Lr⁴⁰⁺ with a weaker or stronger exclusion principle

The lawrencium ion Lr⁴⁰⁺ has 63 electrons and a fixed nucleus, with H = Σᵢ(−½∇ᵢ² − 103/rᵢ) + W (continuum, nonrelativistic, atomic units), where W sums 1/rᵢⱼ over 1953 pairs. Suppose that the electrons were fermions with g spin states: g = 2 is the real case, and g = 63 has the same lowest energy as bosons. Bound the lowest energy E(g) for g = 1, 2, 5, 6, 8 and 63.

Bounds on energies and on their ratios are rounded outwards (lower ones down, upper ones up). Gaps and percentages come from the printed numbers.

Without W, shell n holds gn² particles at −5304.5/n²:

g | shell populations | Σ 1/(2n²) | E(g) ≥
1 | 1, 4, 9, 16, 25, 8 | 47/18 | −27702
2 | 2, 8, 18, 32, 3 | 203/50 | −43073
5 | 5, 20, 38 | 64/9 | −75442
6 | 6, 24, 33 | 47/6 | −83104
8 | 8, 32, 23 | 167/18 | −98428
63 | 63 | 63/2 | −334184

Smearing the 63 electrons to Gaussians of width s lowers their repulsion, and their difference from a screening charge (charges q shaped like exp(−r²/a²)) has a positive Coulomb energy. Dropping that square gives Onsager's inequality W ≥ Σᵢu(rᵢ) − D, with u(r) = maxₛ[Σq erf(r/√(a² + s²))/r − 1/(√(2π)s)] and D = ΣΣqq′/√(π(a² + a′²)). That leaves independent electrons, whose lowest levels we add up. This holds for every g, with g(2l + 1) places in each level of −½∇² − 103/r + u.

For g = 1, (q, a) = (2.6, 0.027), (8.8, 0.084), (22.1, 0.22), (29.2, 0.49) gives D ≤ 5678.00 and, per electron, the lower bounds 1s −4948.52, 2s −1021.46, 2p³ −1010.28, 3s −347.51, 3p³ −340.68, 3d⁵ −327.26, 4s −145.38, 4p³ −141.35, 4d⁵ −133.49, 4f⁷ −122.26, 5s −71.86, 5p³ −69.58, 5d⁵ −65.17, 5f⁷ −58.91, 5g⁹ −51.05, 6s −41.91, 6p³ −40.66, 6d⁴ −38.26, so E(1) ≥ −15894.57 − 5678.00 ≥ −21573. Hartree–Fock for 1s 2s 2p³ 3s 3p³ 3d⁵ 4s 4p³ 4d⁵ 4f⁷ 5s 5p³ 5d⁵ 5f⁷ 5g⁹ 6s 6p³ 6d⁴ gives E(1) ≤ −21364.

For g = 2, (q, a) = (1.9, 0.015), (6.5, 0.043), (17.7, 0.11), (36.5, 0.27) gives D ≤ 9108.67 (the unrounded sum of self-energies near 96.0, 392, 1136, 1968 and cross terms near 306, 342, 289, 1099, 979, 2500) and, per electron, the lower bounds 1s² −4755.57, 2s² −893.32, 2p⁶ −871.39, 3s² −273.44, 3p⁶ −262.04, 3d¹⁰ −240.22, 4s² −109.46, 4p⁶ −103.87, 4d¹⁰ −93.27, 4f¹⁴ −78.44, 5s² −57.53, 5p −54.90, so E(2) ≥ −24090.40 − 9108.67 ≥ −33200. Hartree–Fock for [Kr] 4d¹⁰ 4f¹⁴ 5s² 5p gives E(2) ≤ −32752.

For g = 5, (q, a) = (3.6, 0.011), (15.1, 0.04), (30.2, 0.12), (14.1, 0.19) gives D ≤ 16434.64 and, per electron, the lower bounds 1s⁵ −4370.73, 2s⁵ −693.39, 2p¹⁵ −647.21, 3s⁵ −192.16, 3p¹⁵ −174.60, 3d¹⁸ −142.99, so E(5) ≥ −41182.37 − 16434.64 ≥ −57618. Hartree–Fock for 1s⁵ 2s⁵ 2p¹⁵ 3s⁵ 3p¹⁵ 3d¹⁸ gives E(5) ≤ −56605.

For g = 6, (q, a) = (2.7, 0.0089), (3.9, 0.02), (19.5, 0.047), (36.7, 0.15) gives D ≤ 17853.33 and, per electron, the lower bounds 1s⁶ −4280.18, 2s⁶ −664.55, 2p¹⁸ −611.85, 3s⁶ −187.40, 3p¹⁸ −169.23, 3d⁹ −138.31, so E(6) ≥ −46097.01 − 17853.33 ≥ −63951. Hartree–Fock for 1s⁶ 2s⁶ 2p¹⁸ 3s⁶ 3p¹⁸ 3d⁹ gives E(6) ≤ −62801.

For g = 8, (q, a) = (3.1, 0.0082), (4.9, 0.018), (27.2, 0.049), (27.6, 0.16) gives D ≤ 21197.87 and, per electron, the lower bounds 1s⁸ −4114.20, 2s⁸ −605.39, 2p²⁴ −542.25, 3s⁸ −176.94, 3p¹⁵ −157.80, so E(8) ≥ −54553.24 − 21197.87 ≥ −75752. Hartree–Fock for 1s⁸ 2s⁸ 2p²⁴ 3s⁸ 3p¹⁵ gives E(8) ≤ −74305.

For g = 63, (q, a) = (3.3, 0.0049), (17.6, 0.0098), (29, 0.017), (13, 0.03) gives D ≤ 99024.79 (the unrounded sum of self-energies near 887, 12610, 19736, 2247 and cross terms near 5981, 6104, 1592, 29350, 8180, 12337) and, per electron, the lower bounds 1s⁶³ −2067.97, so E(63) ≥ −130282.11 − 99024.79 ≥ −229307. Hartree–Fock for 1s⁶³ gives E(63) ≤ −222004. By hand, 63 copies of exp(−ζr) with ζ = 103 − 5 × 62/16 = 83.625 give −63ζ²/2 ≤ −220283.

Each gap, split by evaluating the steps in the determinant, against its exchange and self-interaction energy X (uncertified):

g | gap | gap/upper bound's size | smearing loss | dropped square | the rest | X | gap/X
1 | 209 | 0.98% | 77 | 130 | 2 | 365 | 0.57
2 | 448 | 1.4% | 196 | 248 | 4 | 465 | 0.96
5 | 1013 | 1.8% | 453 | 552 | 8 | 633 | 1.6
6 | 1150 | 1.8% | 511 | 632 | 7 | 660 | 1.7
8 | 1447 | 1.9% | 636 | 801 | 10 | 725 | 2.0
63 | 7303 | 3.3% | 2857 | 4393 | 53 | 1589 | 4.6

Thomas–Fermi theory would make E proportional to g^(2/3), which ratios of the bounds can test.

g | (g/2)^(2/3) | E(g)/E(2), certified | that scaling is
1 | 0.630 | 0.643 to 0.659 | too small
5 | 1.842 | 1.704 to 1.760 | too large
6 | 2.080 | 1.891 to 1.953 | too large
8 | 2.520 | 2.238 to 2.313 | too large
63 | 9.974 | 6.686 to 7.002 | too large

So the exclusion principle costs Lr⁴⁰⁺ between 188804 and 196555 hartree.